A moment hierarchy for Cu₁₂Mn₆ as a ring of 6 linked triangles

Sites 1, 3, 4, 6, 7, 9, 10, 12, 13, 15, 16, 18 are Cu²⁺ (s = 1/2); sites 2, 5, 8, 11, 14, 17 are Mn²⁺ (s = 5/2). H = Σ J Sᵢ·Sⱼ over 24 bonds (model values, cm⁻¹):
J = 100 on 1–18, 3–4, 6–7, 9–10, 12–13, 15–16
J = 20 on 1–3, 4–6, 7–9, 10–12, 13–15, 16–18
J = 10 on 1–2, 2–3, 4–5, 5–6, 7–8, 8–9, 10–11, 11–12, 13–14, 14–15, 16–17, 17–18
It has 1.9×10⁸ states and 12 site symmetries. Enclose its ground-state energy E₀.

Bounds are rounded outwards (lower ones down, upper ones up). Gaps and percentages come from the printed bounds.

Luttinger–Tisza. As a matrix, J + diag(μ) ⪰ 0 for μ = 120 on {1,3,4,6,7,9,10,12,13,15,16,18} and 5 on {2,5,8,11,14,17}. Then H + ½Σ μSᵢ² is a sum of squares, and E₀ ≥ −½Σ μ s(s+1) = −½(12×120×0.75 + 6×5×8.75) ≥ −671.25. With s² instead, unentangled states have ⟨H⟩ ≥ −273.75.

Or split H into solvable pieces and their symmetry images, and add up the minima. S(A) sums the spins on the sites A:
  10 S₁·S(2,3,18) ≥ −10×(1/2)×(7/2 + 1) = −22.5 [12 images]
  80 S₁·S₁₈ ≥ −80×(1/2)×(1/2 + 1) = −60; likewise S₃·S₄, S₆·S₇, S₉·S₁₀, S₁₂·S₁₃ and S₁₅·S₁₆
Pairs in several pieces get their full J: 2×10 = 20 on 1–3; 80 + 2×10 = 100 on 1–18 (and pairs equivalent by symmetry). So E₀ ≥ −12×22.5 − 6×60 = −630. Luttinger–Tisza's optimum would make 10 S₁·S(2,3,18) ≈ −25.9, below its minimum.

Matrix-product states of spin 0 keeping 10, 30, 100 and 300 multiplets (5 s) certify E₀ ≤ −493.35, −494.01, −494.034 and −494.033. From below, minimize ⟨H⟩ over moments that obey ⟨O†O⟩ ≥ 0 for O in a growing span of operators, and two commutator conditions that any ground state meets. Quadratics are Sᵢ·Sⱼ, Sᵢ×Sⱼ and the symmetric traceless tensors SᵢᵃSⱼᵇ (also with i = j). Gaps are relative to the best trial energy, −494.034:
  the identity and the 18 spins, which is Luttinger–Tisza with the best μ (18 moments, <0.1 s): E₀ ≥ −671.25, gap 36%
  + quadratics on the 24 bonds (111 moments, 0.1 s): E₀ ≥ −497.21, gap 0.64%
  + quadratics on 48 pairs within distance 2 (291 moments, 0.3 s): E₀ ≥ −496.34, gap 0.47%
  + quadratics on all 153 pairs (917 moments, 4 s): E₀ ≥ −494.43, gap 0.080%
  + ⟨[H, Sᵢ·Sⱼ×Sₖ]⟩ = 0 (917 moments, 4 s): E₀ ≥ −494.38, gap 0.070%
  + ⟨[O†, [H, O]]⟩ ≥ 0 (917 moments, 12 s): E₀ ≥ −494.32, gap 0.058%
  + Sᵢ(Sⱼ·Sₖ) and Sᵢ·Sⱼ×Sₖ on connected sites (1424 moments, 14 s): E₀ ≥ −494.098, gap 0.013%
So −27.4499 ≤ E₀/18 ≤ −27.4463. Entanglement gains at least −273.75 + 494.034 = 220.284 cm⁻¹, and the enclosure's width, 0.064, is 0.029% of that.

The quadratics gain 176.82 in reaching −494.43. That bound falls to −495.14 (under 1% of the gain lost) without Sᵢ·Sⱼ, falls to −495.87 (under 1% of the gain lost) without Sᵢ×Sⱼ and falls to −494.46 (under 1% of the gain lost) without the tensors.

Uncertified mean ⟨Sᵢ·Sⱼ⟩ in the last relaxation (trial state in brackets), for 96 of the 153 pairs:
  distance 1: −0.69 (−0.69) on 12 pairs like 1–2, 0.02 (0.02) on 6 pairs like 1–3, −0.69 (−0.69) on 6 pairs like 1–18
  distance 2: −0.02 (−0.02) on 12 pairs like 1–4, 0.62 (0.62) on 12 pairs like 1–17
  distance 3: 0.50 (0.50) on 12 pairs like 1–5, −0.04 (−0.04) on 6 pairs like 1–6
  distance 4: 0.04 (0.04) on 12 pairs like 1–7
  distance 5: −0.43 (−0.43) on 12 pairs like 1–8
  distance 6: −0.03 (−0.03) on 6 pairs like 1–10
The pieces' gap of 28% arises as the trial state's unrounded correlations give 10 S₁·S(2,3,18) ≈ −13.6 against −22.5 and 80 S₁·S₁₈ ≈ −55.1 against −60.

With ⟨H⟩ at most the trial energy, quadratics and commutators certify that in any ground state ⟨Sᵢ·Sⱼ⟩, averaged over the 6 pairs like 1–3, is in [0.01, 0.03], out of [−0.75, 0.25]. Likewise S(S+1) ≤ 2.3, so the total spin is at most 1.